Cluster expansion of a lattice gas on the two-sublattice honeycomb lattice: how to share the energy among clusters

The infinite two-sublattice honeycomb lattice consists of the integer points (x, y) with x − y ≡ 1 (type A) or 2 (type B) mod 3, with metric R² = x² + xy + y². Each site has an occupation n = 0 or 1, and H = Σ V nᵢnⱼ + Σ W nᵢnⱼnₖ − Σ μ nᵢ, counting each pair once, with couplings labelled by symmetry class. W acts on every image of the triangle (1,0), (0,1), (0,2) (3/2 per site).

class | R² | example | pairs per site
1 | 1 | (1,0) to (0,1), A–B | 3/2
2 | 3 | (1,0) to (0,2), A–A | 3/2

Bound the ground-state energy per site, E₀, for (V₁, V₂, W, μ) = (4, 1, 1, 15), (3, 1, 1, 9) and (6, −1, −1, 11).

With spatial averages θ = ⟨n⟩, P = ⟨nᵢnⱼ⟩ and T = ⟨nᵢnⱼnₖ⟩, the energy per site is E = (3/2)V₁P₁ + (3/2)V₂P₂ + (3/2)WT − (1/2)μθ_A − (1/2)μθ_B. If a cluster's energy ε averages to E over its symmetry images, then E₀ ≥ min ε. Equal shares divide each coefficient by the number of such terms in the cluster. Optimized shares, from a linear program, move weight between terms that are congruent under the lattice's symmetries. Consistent marginals also allow differences of congruent products that are not in H, which average to zero too. Every bound is checked exactly on all states. The clusters need not be nested, and a site's letter also stands for its value.

sites | cluster | terms in θ_A, θ_B, P₁, P₂, T | states up to symmetry
4 | a (1,0), b (−1,1), c (0,1), d (0,2) | 3, 1, 3, 3, 3 | 8
7 | a (0,−1), b (1,0), c (−1,1), d (0,1), e (2,1), f (0,2), g (−2,3) | 6, 1, 3, 9, 3 | 40
9 | a (3,−1), b (1,0), c (2,0), d (−1,1), e (0,1), f (2,1), g (0,2), k (1,2), l (1,3) | 6, 3, 9, 9, 9 | 120
10 | a (2,−2), b (0,−1), c (1,−1), d (3,−1), e (1,0), f (2,0), g (−1,1), k (0,1), l (2,1), m (0,2) | 7, 3, 9, 12, 9 | 208

The 4-site cluster can be checked by hand. The table below lists its states up to symmetry, with their sums of the terms in θ_A, θ_B, P₁, P₂, T, and their energies.
For (4, 1, 1, 15), equal shares for (θ_A, θ_B, P₁, P₂, T) are (−5/2, −15/2, 2, 1/2, 1/2), which gives ε₁ ≥ −8.
For (3, 1, 1, 9), equal shares are (−3/2, −9/2, 3/2, 1/2, 1/2), which gives ε₂ ≥ −9/2.
For (6, −1, −1, 11), equal shares are (−11/6, −11/2, 3, −1/2, −1/2), which gives ε₃ ≥ −7.

abcd | sums of its terms | 2ε₁ | 2ε₂ | 6ε₃
0000 | 0, 0, 0, 0, 0 | 0 | 0 | 0
0001 | 1, 0, 0, 0, 0 | −5 | −3 | −11
0010 | 0, 1, 0, 0, 0 | −15 | −9 | −33
0011 | 1, 1, 1, 0, 0 | −16 | −9 | −26
0101 | 2, 0, 0, 1, 0 | −9 | −5 | −25
0111 | 2, 1, 2, 1, 1 | −15 | −7 | −25
1101 | 3, 0, 0, 3, 0 | −12 | −6 | −42
1111 | 3, 1, 3, 3, 3 | −12 | −3 | −30

For (4, 1, 1, 15), take vacancies only at (1,0), (0,2), with periods (3,0), (0,3) (6-site √3×√3 cell). Its moments (θ_A, θ_B, P₁, P₂, T) are (1/3, 1, 1/3, 0, 0), so E₀ ≤ −8. The table gives a lowest state of each cluster under equal shares, and its lower bounds. Gaps, in brackets, are relative to the ordering energy (a uniformly random configuration’s energy minus this one’s), −87/16 + 8 = 41/16. Consistent marginals gain nothing over optimized shares on these clusters. An entry “same” repeats the bound to its left.

sites | lowest state | equal | optimized
4 | 0011 | −8 | same
7 | 1001101 | −45/4 (127%) | −8
9 | 101110011 | −37/4 (49%) | −8
10 | 0111010101 | −61/7 (28%) | −8

So E₀ = −8. On 7 sites equal shares pick 1001101, which, averaged over the cluster's symmetries, gives ⟨b⟩ = 0 but ⟨a⟩ = 1, although these are congruent.

For (3, 1, 1, 9), take vacancies on type A and particles on type B. Its moments are (0, 1, 0, 0, 0), so E₀ ≤ −9/2. Gaps, in brackets, are relative to the ordering energy, −45/16 + 9/2 = 27/16. Consistent marginals gain nothing over optimized shares on these clusters.

sites | lowest state | equal | optimized
4 | 0010 | −9/2 | same
7 | 1001101 | −27/4 (133%) | −9/2
9 | 101110011 | −21/4 (44%) | −9/2
10 | 0111010101 | −69/14 (25%) | −9/2

So E₀ = −9/2.

For (6, −1, −1, 11), take particles on type A and vacancies on type B. Its moments are (1, 0, 0, 1, 0), so E₀ ≤ −7. Gaps, in brackets, are relative to the ordering energy, −61/16 + 7 = 51/16. Consistent marginals gain nothing over optimized shares on these clusters.

sites | lowest state | equal | optimized
4 | 1101 | −7 | same
7 | 1001101 | −33/4 (39%) | −7
9 | 110101101 | −7 | same
10 | 1101101011 | −7 | same

So E₀ = −7.

The linear programs for the two largest clusters took 0.05 s on 9 sites and 0.08 s on 10 sites.